Is there a bond in the 2sσ state of FH⁹⁺?

An electron in ℝ³ has H = −½Δ − 9/r_A − 1/r_B in atomic units, with A and B fixed R apart. In ξ = (r_A+r_B)/R and η = (r_B−r_A)/R, the level that becomes 2s in the united atom, 2sσ, has axial angular momentum m = 0, one node in ξ and no node in η. With its energy E(R), does W = E + 9/R have a well, or dip under its limit at infinite R?

Bounds are rounded outwards (lower ones down, upper ones up), with distances after "good to" rounded up. The percentage and the limit on t come from the printed numbers, and are rounded down.

At large R, 2sσ becomes A's n = 2 parabolic state with n₁ = 1, n₂ = 0, at −81/8. There W ≈ −81/8 + 8/R + 1/(3R²) − 2/(27R³) (uncertified), which repels at long range through the charges 1 and 8 of the fragments.

With E = −2p²/R², 2r_Ar_B(H−E) is the sum of X = −∂(ξ²−1)∂ + p²(ξ²−1) − 10Rξ on ξ > 1 and Y = −∂(1−η²)∂ + p²(1−η²) − 8Rη on |η| < 1. X's second eigenvalue α and Y's lowest β grow with p and cancel at the level, so 2sσ lies above a trial energy exactly when α + β > 0 there. On Laguerre and Legendre series, X and Y are diagonal plus a sum of squares. Dropping the squares beyond a cut gives exact floors under α and β, and zeroing the coefficients beyond it gives ceilings. At R = 5.35, cuts at N Laguerre and L Legendre terms give:
N | L | W ≥ | W ≤ | above −81/8?
3 | 2 | −15.80 | −2.88 | undecided
3 | 4 | −13.82 | −6.15 | undecided
3 | 6 | −11.14 | −7.89 | undecided
3 | 8 | −9.18 | −8.49 | yes
3 | 10 | −8.68 | −8.60 | yes
3 | 12 | −8.63 | −8.61 | yes

By the virial theorem the product RE falls as R grows, with slope −⟨−½Δ⟩. So a floor under E at R keeps W ≥ −81/8 inwards as far as (RE + 9)/(−81/8). From R = 10:
E(10) ≥ −10.23, so RW ≥ 10×(−10.23) + 9 = −93.3, good to 9.22.
E(9.22) ≥ −10.23, so RW ≥ 9.22×(−10.23) + 9 = −85.3206, good to 8.43.
E(8.43) ≥ −10.24, so RW ≥ 8.43×(−10.24) + 9 = −77.3232, good to 7.64.
E(7.64) ≥ −10.3, so RW ≥ 7.64×(−10.3) + 9 = −69.692, good to 6.89.
E(6.89) ≥ −10.3, so RW ≥ 6.89×(−10.3) + 9 = −61.967, good to 6.13.
E(6.13) ≥ −10.3, so RW ≥ 6.13×(−10.3) + 9 = −54.139, good to 5.35.
E(5.35) ≥ −10.4, so RW ≥ 5.35×(−10.4) + 9 = −46.64, good to 4.61.
E(4.61) ≥ −10.4, so RW ≥ 4.61×(−10.4) + 9 = −38.944, good to 3.85.
E(3.85) ≥ −10.4, so RW ≥ 3.85×(−10.4) + 9 = −31.04, good to 3.07.
E(3.07) ≥ −10.5, so RW ≥ 3.07×(−10.5) + 9 = −23.235, good to 2.3.
E(2.3) ≥ −10.6, so RW ≥ 2.3×(−10.6) + 9 = −15.38, good to 1.52.
E(1.52) ≥ −10.7, so RW ≥ 1.52×(−10.7) + 9 = −7.264, good to 0.72.
E(0.72) ≥ −11.1, so RW ≥ 0.72×(−11.1) + 9 = 1.008, which isn't negative.
These 13 steps (80 ms) prove W ≥ −81/8 for all R ≤ 10. They exclude neither a well above −81/8 nor one beyond 10. The 8/R alone would allow steps of 8/(81/8) ≈ 0.79; the first is 0.78, and the shortest but the last 0.74.

At R = 5.35, E ≤ −10.300 lies at least 0.175 under −81/8, which is at least 10.4% of the repulsion 9/5.35. Multiplying both charges by t and dividing R by t multiplies E by t² and the repulsion by t³, so 2sσ would dip under its limit for t < 0.104.